An electron in a layer with an electric field: Temple and Lehmann bounds

In effective atomic units, H = −½ d²/dz² + 2z acts in the 1D continuum region 0 < z < 2, with ψ = 0 on both walls. The electric force is 2, towards the left wall. Enclose E, the lowest level.

Bounds, including intermediate ones, are rounded outwards (lower ones down, upper ones up). Gaps and percentages come from the printed numbers.

If E < ρ ≤ E₂, the second level, then (H − E)(H − ρ) ≥ 0. That gives Temple's E ≥ ⟨H⟩ − variance/(ρ − ⟨H⟩) whenever ⟨H⟩ < ρ. Since 2z ≥ 0, and the second level without it is at least 4.934, E₂ ≥ 4.934. Rounding down, take ρ = 4.9.

Put z = 2x and write ψ = f(x). On 0 < x < 1,
  Hf = [−f″ + 32x f]/8.
The measure is dx, and f needs f(0) = 0 and f(1) = 0. The first three basis functions are
  f₁ = x − x²,  Hf₁ = 1/4 + 4x² − 4x³
  f₂ = x² − x³,  Hf₂ = −1/4 + (3/4)x + 4x³ − 4x⁴
  f₃ = x³ − x⁴,  Hf₃ = −(3/4)x + (3/2)x² + 4x⁴ − 4x⁵
i, j | ⟨fᵢ, fⱼ⟩ | ⟨fᵢ, Hfⱼ⟩ | ⟨Hfᵢ, Hfⱼ⟩
1, 1 | 1/30 | 13/120 | 641/1680
1, 2 | 1/60 | 33/560 | 817/3360
2, 2 | 1/105 | 17/420 | 1139/5040
1, 3 | 1/105 | 61/1680 | 359/2016
2, 3 | 1/168 | 143/5040 | 947/5040
3, 3 | 1/252 | 11/504 | 991/5544

Alone, f₁ has ⟨H⟩ = 13/4 ≈ 3.250 and variance 0.8839. Subtracting 0.8839/1.65 ≈ 0.536 gives E ≥ 2.714.
The 2×2 secular equation 112ε² − 1176ε + 2575 = 0 has roots 3.1120 and 7.3881 (rounded up), so E ≤ 3.1120. Lehmann's vector, which maximizes the Temple bound, is near
  f = 2f₁ − f₂ = 2x − 3x² + x³,
  Hf = 3/4 − (3/4)x + 8x² − 12x³ + 4x⁴,
with ⟨H⟩ = 25/8 ≈ 3.125 and variance 0.4661. Subtracting 0.4661/1.775 ≈ 0.263 gives E ≥ 2.862.
The 3×3 secular equation 48ε³ − 1212ε² + 8492ε − 16121 = 0 has roots 3.1056, 7.2712 and 14.874 (rounded up), so E ≤ 3.1056. Lehmann's vector is near
  f = 3f₁ + f₂ − 2f₃ = 3x − 2x² − 3x³ + 2x⁴,
  Hf = 1/2 + (9/4)x + 9x² − 8x³ − 12x⁴ + 8x⁵,
with ⟨H⟩ = 1143/362 ≈ 3.157 and variance 0.2823. Subtracting 0.2823/1.743 ≈ 0.162 gives E ≥ 2.995.

More polynomials close the gap, which is given relative to Δ = E₂ − E ≈ 3.88:
functions | Ritz upper | Temple with Ritz's vector | Lehmann lower | gap/Δ | seconds
1 | 3.26 | 2.71 | 2.71 | 0.14 | 0.002
2 | 3.12 | 2.79 | 2.86 | 0.067 | 0.003
3 | 3.11 | 2.88 | 3.00 | 0.028 | 0.003
4 | 3.0963 | 3.0885 | 3.0924 | 0.0010 | 0.004
6 | 3.09603 | 3.09571 | 3.09589 | 3.6e-5 | 0.006
8 | 3.09602449 | 3.09602404 | 3.09602432 | 4.4e-8 | 0.01

The lower bound that each floor gives, with three functions (the last is min Hψ/ψ for a polynomial with one node):
floor | ρ | Lehmann
potential's minimum | 4.934 | 3.005
local energy | 6.97 | 3.094
At ρ = 4.9, raising the lower bound from 3.00 to 3.09602432 closes 87% of the 3-function gap.

The lowest level of H + gz is concave in g, with slope ⟨z⟩. Local-energy bounds put it above 3.1046710 at g = 0.01, above 3.0873716 at g = −0.01 and below 3.0960245 at g = 0. The two chords give 0.86465 ≤ ⟨z⟩ ≤ 0.86529.